Five spin-½ electrons on Haldane's sphere at 2l = 5 with Coulomb repulsion in the n = 1 level, total spin 1/2

N = 5 spin-½ electrons share the 6 orbitals of one Landau level on a sphere, a finite shell with l = 5/2. That is one flux quantum above the value 2l = N − 1 of the ferromagnetic ν = 1 state. With n_m the number of pairs of angular momentum 2l − m (spin triplets for odd m, singlets otherwise), and Haldane's pseudopotentials V_m as coefficients,
H = 0.9976 n₀ + 0.7243 n₁ + 0.9018 n₂ + 0.6554 n₃ + 0.5849 n₄ + 0.5585 n₅.
These are the rounded values for 1/r (in units of e²/εℓ) in the n = 1 Landau level, with r the chord in magnetic lengths ℓ and radius √(3/2). There is no neutralizing background. Bound the lowest energy E with total spin S = 1/2.

Bounds are rounded outwards (lower ones down, upper ones up), and the certificate's constant down. Gaps come from the printed numbers.

The 6 numbers n_m ≥ 0 sum to 10, of which S(S + 1)/2 + 3N(N − 2)/8 = 6 are triplets. Spread evenly over the pair states they give 7.769, the mean energy of all 210 states with S = S_z = 1/2. The best S = 1/2 vector in 36 occupation states (20 ms) gives E ≤ 7.192. Gaps to the upper bound are given as shares of the 0.577 gained below that mean.

Minimizing ⟨H⟩ over mean n_m, under conditions that every state obeys, bounds E from below. The rank-k density multipole has the square G_k = 5 + 2 Σ R_k(m) n_m ≥ 0, where the 6j symbol in R_k(m) = 6(−1)^m{5/2 5/2 5−m; 5/2 5/2 k} makes it a polynomial in x = (5 − m)(6 − m)/17.5 − 1: R₁ = x, R₂ = (105 x² + 6 x − 35)/64. The spin density gives G′_k = 15 + 2 (Σ_triplet − 3 Σ_singlet) R_k n_m ≥ 0.
With G₁ alone, the minimum 6.733 has n₀ ≈ 0.116, n₁ = 6 and n₄ ≈ 3.88, where R₁ ≈ 0.714, 0.143, −0.886 and G₁ = 0.
With G₁, …, G₃ alone, the minimum 6.913 has n₀ ≈ 0.772, n₁ ≈ 4.69, n₃ ≈ 1.31 and n₄ ≈ 3.23, where R₃ ≈ 0.119, −0.452, 0.414, −0.314 and G₁ = G₃ = 0.
Each row gives the bound, and the multipole that its minimum violates most (relative to its constant term), both from unrounded n_m.
conditions | E ≥ | gap | worst multipole | time
G_k, k ≤ 1 | 6.733 | 80% | G₃ = −2.8 | <1 ms
G_k, k ≤ 2 | 6.733 | 80% | G₃ = −2.8 | <1 ms
G_k, k ≤ 3 | 6.913 | 48% | G′₂ = −3.8 | <1 ms
all G_k, G′_k | 6.995 | 34% | all ≥ 0 | <1 ms
Onsager's choice, subtracting the potential's own multipole expansion, gives 6.586 (gap 105%).

A rounded certificate for the full linear program subtracts
0.1054 G₁ + 0.0427 G₃ + 0.0214 G′₂ − 0.1285 (triplets − 6)
from H, leaving the constant −1.83250 and pair energies ≥ 0.88271. So E ≥ 10·0.88271 − 1.83250 ≥ 6.994. The best trial state's excess of 0.198 over that sits, by unrounded values, in G′₂ (51%), G₃ (43%) and G₁ (5%), with the other 1% in smaller terms. The unrounded certificate, which isn't printed, proves the stronger 6.995.

For cubic O, O†O + OO† has no three-body part, so it constrains the n_m too. Its positivity for O = a†a†a† (T1: 10 blocks up to 2×2, 20 ms) gives 7.021 (gap 30%). Adding O = a†a†a (T2: 15 blocks up to 6×6, 40 ms) gives 7.166 (gap 4.5%). In all, 7.166 ≤ E ≤ 7.192, with the lower bound from the run with T2, whose own certificate isn't printed.

The mean n_m at each optimum, and the structure factor from all the unrounded n_m (uncertified):
m | x | spread evenly | linear program | + T1, T2 | best trial
0 | 0.71 | 2.10 | 0.29 | 0.39 | 0.46
1 | 0.14 | 3.60 | 5.08 | 4.49 | 4.41
2 | −0.31 | 1.33 | 0.80 | 1.33 | 1.35
3 | −0.66 | 2.00 | 0.92 | 1.51 | 1.55
4 | −0.89 | 0.57 | 2.91 | 2.27 | 2.18
5 | −1.00 | 0.40 | 0 | 0.00 | 0.04
G_k/5 for k = 1, …, 5, linear program: 0, 0.69, 0, 0.46, 1.69.
+ T1, T2: 0.00, 0.59, 0.37, 0.51, 1.46.
Best trial: 0.02, 0.61, 0.39, 0.54, 1.41.

The same conditions, spin by spin:
S | E ≥ | E ≤
1/2 | 7.166 | 7.192
3/2 | 7.007 | 7.152
5/2 | 6.820 | 6.903
So the ground state has S = 5/2.